A particle in a floor plan of 13 rectangles

· · A B · ·
C D E F G ·
H I J K L M

The columns are 2, 4, 3, 2, 1 and 2 wide, and the rows, from the top, 4, 2 and 3 high. Bound the lowest eigenvalue λ of the continuum −∇² in the lettered region, with ψ = 0 on its walls. Which shared edges matter most to the lower bound?

Bounds are rounded outwards (lower ones down, upper ones up). Gaps and losses come from the printed bounds.

Enlarging the region lowers λ, so the enclosing 14×9 box gives λ ≥ π²(1/196 + 1/81) ≥ 0.1722. Rounding it into a disc of the same area 86 also lowers it (Faber–Krahn), so λ ≥ 2.4048²π/86 ≥ 0.2112. Along a wall-to-wall chord of length ℓ, the kinetic energy is at least π²/ℓ² per unit probability. Summed over the axis-parallel chords through a point, 1/ℓ² is 1/196 + 1/81 = 277/15876 in J and K; 1/144 + 1/81 = 25/1296 in E and F; 1/196 + 1/25 = 221/4900 in H, I and L; 1/144 + 1/25 = 169/3600 in C, D and G; 1/81 + 1/25 = 106/2025 in A and B; 1/196 + 1/9 = 205/1764 in M. So λ ≥ 277π²/15876 ≥ 0.1722.

The inscribed 12×5 rectangle CDEFGHIJKL gives λ ≤ 169π²/3600 ≤ 0.4634. A better trial state mixes the normalized ground states of two rectangles, each extended by zero: u₁ on CDEFGHIJKL (12×5, level 0.4634) and u₂ on ABEFJK (5×9, level 0.5167). Where they overlap, (∫uᵢuⱼ, ∫∇uᵢ·∇uⱼ) is (0.423, 0.0806) for u₁u₂. These are rounded to the safe side, and ψ = 10u₁ + 7u₂ has ∫ψ² ≥ 208.22 and ∫|∇ψ|² ≤ 82.9423, so λ ≤ 0.3984.

Hersch's method gives each shared edge its own number p, and adds p∫ψ² over that edge to the energy on one side and −p∫ψ² on the other, which changes nothing in total. Each rectangle then separates into intervals with these Robin coefficients at their ends (∞ at walls), and λ is at least the lowest rectangle's level. The table gives each interval's two coefficients and its ground state, with rounded constants and coordinates measured within the rectangle, and adds up the exact levels, each rounded down.

rectangle | x ends: ground state | y ends: ground state | level ≥
A | (∞, 0.22): sin(0.635x) | (−0.34, ∞): sinh(0.269(4−y)) | 0.402 − 0.073 = 0.329
B | (−0.22, ∞): sin(0.613(2−x)) | (−0.31, ∞): sinh(0.217(4−y)) | 0.375 − 0.048 = 0.327
C | (∞, −0.45): sin(0.271x) | (−0.31, ∞): sin(0.514(2−y)) | 0.073 + 0.264 = 0.337
D | (0.45, −0.43): sinh(0.429x + 1.9) | (−0.1, ∞): sin(0.716(2−y)) | −0.185 + 0.512 = 0.327
E | (0.43, 0.15): cos(0.396x − 0.83) | (0.06, 0.34): cos(0.415y − 0.14) | 0.156 + 0.172 = 0.328
F | (−0.15, 1.01): sin(0.417(2−x) + 0.39) | (0.05, 0.31): cos(0.395y − 0.13) | 0.173 + 0.156 = 0.329
G | (−1.01, ∞): sinh(0.173(1−x)) | (−0.21, ∞): sin(0.623(2−y)) | −0.031 + 0.387 = 0.356
H | (∞, −0.57): sinh(0.329x) | (∞, 0.31): sin(0.668y) | −0.108 + 0.446 = 0.338
I | (0.57, −0.18): sinh(0.0580x + 0.10) | (∞, 0.1): sin(0.580y) | −0.004 + 0.336 = 0.332
J | (0.18, 0.14): cos(0.314x − 0.52) | (∞, −0.06): sin(0.482y) | 0.098 + 0.232 = 0.330
K | (−0.14, 0.52): sin(0.305(2−x) + 0.53) | (∞, −0.05): sin(0.490y) | 0.093 + 0.239 = 0.332
L | (−0.52, 0.93): sinh(0.255(1−x) + 0.28) | (∞, 0.21): sin(0.631y) | −0.065 + 0.397 = 0.332
M | (−0.93, ∞): sinh(0.876(2−x)) | (∞, ∞): sin(πy/3) | −0.767 + 1.096 = 0.329

Hence λ ≥ 0.327, set by B and D. Subdividing tightens this. Each row below uses the optimal p on its grid for the lower bound, and Rayleigh–Ritz with piecewise biquadratic functions for the upper one. Graded parts grow as 1:3:5:… from both ends.

parts per side | numbers p | functions | lower | upper | gap/upper | time
1 | 17 | 35 | 0.330 | 0.358 | 7.8% | 6 ms
2 equal | 86 | 173 | 0.339 | 0.354 | 4.2% | 10 ms
4 equal | 380 | 761 | 0.3458 | 0.3522 | 1.8% | 30 ms
8 equal | 1592 | 3185 | 0.3489 | 0.3517 | 0.80% | 0.1 s
8 graded | 1592 | 3185 | 0.3500 | 0.3515 | 0.43% | 0.1 s
16 graded | 6512 | 13025 | 0.35100 | 0.35141 | 0.12% | 0.7 s

The certificate's 0.327 closes 83% of the gap between Faber–Krahn's 0.2112 and the upper bound 0.35141.

The undivided rectangles give 0.3307 with optimal p. Here one edge at a time is held at p = 0, a plain Neumann cut, and the others are re-optimized.

edge | size of its best p | λ ≥ | loss
A–E | 0.34 | 0.2913 | 0.0394
F–G | 1.02 | 0.2956 | 0.0351
D–E | 0.43 | 0.3028 | 0.0279
K–L | 0.52 | 0.3149 | 0.0158
L–M | 0.93 | 0.3191 | 0.0116
A–B | 0.22 | 0.3203 | 0.0104
B–F | 0.31 | 0.3204 | 0.0103
I–J | 0.19 | 0.3228 | 0.0079
E–F | 0.15 | 0.3232 | 0.0075
H–I | 0.58 | 0.3246 | 0.0061
J–K | 0.14 | 0.3260 | 0.0047
D–I | 0.10 | 0.3274 | 0.0033
E–J | 0.06 | 0.3276 | 0.0031
C–D | 0.45 | 0.3298 | 0.0009

No other edge costs more than the last row. The largest p, 1.02 at F–G, isn't the most needed: its two rectangles hold 11% of the best trial state, and those of A–E hold 36%.